Bounds on the charge gap of a 10-site piece of the triangular lattice in the Hubbard model

The sites, with one orbital each, lie on a triangular grid:

   1   2
 3   4   5   6
           7   8   9
                10

The 15 nearest-neighbour bonds are 1–2, 3–4–…–10, 1–3, 1–4, 2–4, 2–5, 5–7, 6–8 and 8–10. The Hamiltonian is H = −t Σ hᵢⱼ + Σ εᵢnᵢ + U Σ nᵢ↑nᵢ↓, where hᵢⱼ = Σσ (c†ᵢσ cⱼσ + h.c.) hops along a bond. Here t = 1 and U = 4, so energies are in units of t. The site energy εᵢ is 1 on site 5, and 0 elsewhere.

E(N) is the lowest energy of this finite lattice model with N electrons and any spin. We bound Δ = E(11) + E(9) − 2E(10).

Bounds are rounded outwards (lower ones down, upper ones up). Differences and percentages come from the printed numbers.

The one-electron levels are −3.0626, −2.5616, −1.3408, −0.2006, 0.6967, 1 (twice), 1.3775, 1.5616 and 2.5298, so 10 free electrons close a shell below a gap of 0.3033.

energy | N = 9 | N = 10 | N = 11 | second difference
free electrons | −13.6345 | −12.9378 | −11.9378 | 0.3033
least interaction energy | 0 | 0 | 4 | 4
best determinant found (upper bounds) | −6.312 | −4.263 | −1.436 | 0.778
Lanczos vector (upper bounds) | −7.603 | −5.301 | −2.463 | 0.536

The Lanczos vectors have spins 1/2, 0 and 1/2. To prove Δ > 0, lower bounds on E(9) and E(11) must add up to more than 2×(−5.301) = −10.602. For each N we minimize ⟨H⟩ over moments for which ⟨A†B⟩ is a positive semidefinite matrix and ⟨A†(Σnᵢ − N)⟩ = 0, averaging over the four permutations of the sites that preserve H, and verify the dual solution in interval arithmetic. For N = 9 and 11 every multiplet has a member with total Sᶻ = ½, so that is fixed too. Rung 0 draws A and B from 1, cᵢσ, nᵢ, nᵢ↑nᵢ↓, cᵢ↑cᵢ↓ and the spins Sᵢ, and each later rung adds a family, all together with adjoints, spin-rotated images and i ↔ j.

rung | added | most moments | seconds | E(9) ≥ | E(10) ≥ | E(11) ≥ | Δ ≥ | Δ ≤
0 | – | 408 | 0.2 | −13.389 | −12.338 | −7.867 | −10.654 | 14.610
1 | nᵢ↓cᵢ↑ on the 10 sites | 584 | 0.3 | −9.191 | −7.397 | −4.285 | −2.874 | 4.728
2 | Sᶻᵢcⱼ↑ + S⁻ᵢcⱼ↓ on the 15 bonds | 1594 | 3.4 | −8.170 | −5.972 | −3.086 | −0.654 | 1.878
3 | Sᶻᵢcₖ↑ + S⁻ᵢcₖ↓ on the 12 pairs i, k two bonds apart | 2755 | 15 | −8.028 | −5.801 | −2.975 | −0.401 | 1.536
4 | c†ᵢσ cⱼσ′ and cᵢσ cⱼσ′ on the 15 bonds | 3916 | 35 | −8.020 | −5.792 | −2.939 | −0.357 | 1.518

No rung decides the sign of Δ, which the trial states put at 0.536. The last brackets on the three energies are 0.417, 0.491 and 0.476 wide, which makes that on Δ 1.875 wide, or 350% of the trial states' |Δ|.

Rung 3 gives these bounds when it is told less about the sector.

rung 3 with | E(9) ≥ | E(10) ≥ | E(11) ≥ | Δ ≥ | Δ ≤
no condition on Sᶻ | −8.054 | −5.801 | −2.982 | −0.434 | 1.536
only ⟨Σnᵢ⟩ = N | −8.054 | −5.801 | −2.982 | −0.434 | 1.536

These are some of the last rung's uncertified moments, with the symmetry-averaged trial states' in brackets.

moment | N = 9 | N = 10 | N = 11
⟨n₁⟩ | 0.952 (0.999) | 1.026 (1.010) | 1.120 (1.188)
⟨n₂⟩ | 0.960 (1.039) | 1.048 (1.065) | 1.155 (1.231)
⟨n₃⟩ | 0.977 (1.023) | 1.040 (1.064) | 1.136 (1.205)
⟨n₄⟩ | 0.881 (0.979) | 1.010 (1.006) | 1.095 (1.096)
⟨n₅⟩ | 0.772 (0.829) | 0.867 (0.843) | 0.954 (0.993)
⟨n₆⟩ | 0.869 (0.786) | 1.018 (1.096) | 1.150 (1.152)
⟨n₈⟩ | 0.872 (0.831) | 0.988 (0.958) | 1.068 (1.067)
Σ⟨nᵢ↑nᵢ↓⟩ | 0.811 (0.957) | 1.077 (1.151) | 1.677 (1.796)

Around other electron numbers, rung 2 gives:

N | E(N) ≥ | E(N) ≤ | Δ ≥ | trial Δ | Δ ≤
6 | −11.462 | −11.341 | – | – | –
7 | −11.044 | −10.916 | 0.347 | 0.695 | 0.951
8 | −10.023 | −9.796 | 0.378 | 1.073 | 1.527
9 | −8.170 | −7.603 | −0.789 | 0.109 | 1.243
10 | −5.972 | −5.301 | −0.654 | 0.536 | 1.878
11 | −3.086 | −2.463 | −0.711 | 0.317 | 1.563
12 | 0.335 | 0.692 | −0.126 | 0.890 | 1.604
13 | 4.344 | 4.737 | −0.226 | 0.506 | 1.292
14 | 8.913 | 9.288 | – | – | –